Moment hierarchy for the transverse-field Ising antiferromagnet on the stacked star lattice, J = (1, 1, 1), h = 2

Spins 1/2 with Pauli matrices X, Y, Z sit on the infinite stacked star lattice (identical layers directly above each other). Its 3D cell has six sites (A1 to A6), and A6(0,−1,0) is A6 shifted by (0,−1,0) cells. Each cell's 15 bonds form three symmetry classes:
class 1, J₁ = 1: A1–A2, A1–A3, A2–A3, A4–A5, A4–A6, A5–A6 (in a layer, making triangles)
class 2, J₂ = 1: A1–A6(0,−1,0), A2–A4, A3–A5(−1,0,0) (in a layer, making dimers)
class 3, J₃ = 1: A1–A1(0,0,1), A2–A2(0,0,1), A3–A3(0,0,1), A4–A4(0,0,1), A5–A5(0,0,1), A6–A6(0,0,1) (between layers, making chains)
H = Σ J ZᵢZⱼ − h Σ Xᵢ counts each bond once, with h = 2. Bound the ground-state energy per site, e.

Bounds and proved ranges are rounded outwards (lower ends down, upper ends up). Gaps and percentages come from the printed numbers.

Let z₁, z₂, z₃ be the means of ⟨ZZ⟩ over each class and x that of ⟨X⟩ over the sites. Then e = z₁ + 0.5 z₂ + z₃ − 2x. A site's X term anticommutes with its half of its bonds, of norm 2.5. Their squares add, so e ≥ −√(2² + 2.5²) ≥ −3.2016.

Any state bounds e from above. These repeat a unit along the given cell vectors, perhaps with commuting or disjoint gates on top, so that interval arithmetic can evaluate them on the infinite lattice.
optimized unit | repeated by | e ≤
twelve unentangled spins | (1,0,0) (0,1,0) (0,0,2) | −2.4037
twelve spins with 30 commuting gates exp(−iθSᶻSᶻ), one a bond, in local axes | (1,0,0) (0,1,0) (0,0,2) | −2.4318
one 12-site cluster | (1,0,0) (0,1,0) (0,0,2) | −2.4221
one 12-site cluster joined by three 4-site gates | (1,0,0) (0,1,0) (0,0,2) | −2.4367

The matrix ⟨P†Q⟩ over any list of operators is positive semidefinite in every state. A ground state averaged over symmetries keeps its energy, so entries can be equated under translations and 24 point operations, and many vanish or coincide by spin symmetries and time reversal. Optimizing over the remaining entries, or moments, is a semidefinite program, whose dual certificate is verified in interval arithmetic. The list is centred on A1, with 1 included, and reach is the sum of an operator's sites' distances from the centre, in bonds. For example, with A1, A2, A6(0,−1,0), A1(0,0,1) as sites 0 to 3, the matrix's real part includes
P \ Q | Z₀ | Z₁ | Z₂ | Z₃ | iY₀
Z₀ | 1 | z₁ | z₂ | z₃ | x
Z₁ | z₁ | 1 | ⟨Z₁Z₂⟩ | ⟨Z₁Z₃⟩ | 0
Z₂ | z₂ | ⟨Z₁Z₂⟩ | 1 | ⟨Z₂Z₃⟩ | 0
Z₃ | z₃ | ⟨Z₁Z₃⟩ | ⟨Z₂Z₃⟩ | 1 | 0
iY₀ | x | 0 | 0 | 0 | 1

rung | operators added (how many) | moments | e ≥ | relative gap to −2.4367 | uncertified z₁, z₂, z₃, x | seconds
1 | X, Y, Z to reach 1 (18); H's own bond strings to reach 1 (5) | 30 | −2.6310 | 8.0% | −0.37, −0.70, −0.70, 0.61 | <0.1
2 | X, Y, Z to reach 2 (54); H's own bond strings to reach 4 (27) | 167 | −2.5688 | 5.4% | −0.33, −0.66, −0.66, 0.62 | <0.1
3 | other Pauli strings on bonds to reach 2 (48) | 370 | −2.4998 | 2.6% | −0.28, −0.61, −0.61, 0.65 | 0.1
4 | products of spins two steps apart to reach 2 (189) | 1328 | −2.4780 | 1.7% | −0.27, −0.60, −0.60, 0.65 | 1
5 | X, Y, Z to reach 3 (120); products of spins two steps apart to reach 3 (243); three-spin products to reach 2 (270) | 4284 | −2.4645 | 1.1% | −0.27, −0.60, −0.60, 0.65 | 31
Three-spin products live on connected triples.

Starting from rung 4's −2.4780, each group of operators is either dropped or extended by one shell, and the extensions' gains were used to choose rung 5:
operators | e ≥ if dropped | next reach (how many) | moments | e ≥ if extended
X, Y, Z | −2.4851 | 3 (120) | 1986 | −2.4733
H's own bond strings | −2.5302 | 5 (63) | 1807 | −2.4774
other Pauli strings on bonds | −2.4964 | 3 (192) | 2698 | −2.4730
products of spins two steps apart | −2.4998 | 3 (243) | 1684 | −2.4758
three-spin products | absent | 2 (270) | 1705 | −2.4718
Dropping H's own bond strings costs most, 0.0522 or 126% of that rung's gap. Of the extensions that were run, that of three-spin products gains most, 0.0062 or 15% of that rung's gap.

Rung 5 raises the −3.2016 found by hand to −2.4645, with a separate certificate that isn't printed. So −2.4645 ≤ e ≤ −2.4367, which is 0.0330 to 0.0608 below the unentangled state's −2.4037. Minimizing and maximizing a mean under rung 4 and e ≤ −2.4367 bounds it too.
symmetry-averaged mean | rung 5, uncertified | best trial state | proved range
z₁ | −0.272 | −0.271 | −0.319 to −0.194
z₂ | −0.599 | −0.618 | −0.771 to −0.377
z₃ | −0.596 | −0.614 | not run
x | 0.649 | 0.622 | 0.497 to 0.799
ZZ on A1–A2(0,0,1) (2 steps) | 0.249 | not run | 0.158 to 0.309
ZZ on A1–A6(0,−1,1) (2 steps) | 0.561 | not run | 0.331 to 0.751
ZZ on A1–A4(0,0,1) (3 steps) | −0.243 | not run | −0.330 to −0.107
ZZ on A1–A2(0,0,2) (3 steps) | −0.245 | not run | not run
ZZ on A1–A4(0,0,2) (4 steps) | 0.249 | not run | not run

At other values of h, rung 4 and a state with commuting gates, its repeating unit and angles chosen afresh for each row, give these bounds, beside the rung's uncertified means:
h | e ≥ | e ≤ | relative gap | z₁ | z₂ | z₃ | x | ZZ on A1–A2(0,0,1)
0.5 | −1.8700 | −1.8695 | 0.027% | −0.33 | −0.98 | −0.98 | 0.15 | 0.33
1 | −1.9849 | −1.9793 | 0.28% | −0.32 | −0.90 | −0.90 | 0.32 | 0.32
1.5 | −2.1882 | −2.1658 | 1.0% | −0.30 | −0.76 | −0.76 | 0.50 | 0.29
2.5 | −2.8369 | −2.7758 | 2.2% | −0.23 | −0.45 | −0.44 | 0.78 | 0.19
3 | −3.2494 | −3.1897 | 1.9% | −0.18 | −0.31 | −0.31 | 0.87 | 0.13
4 | −4.1666 | −4.1431 | 0.57% | −0.12 | −0.17 | −0.17 | 0.95 | 0.06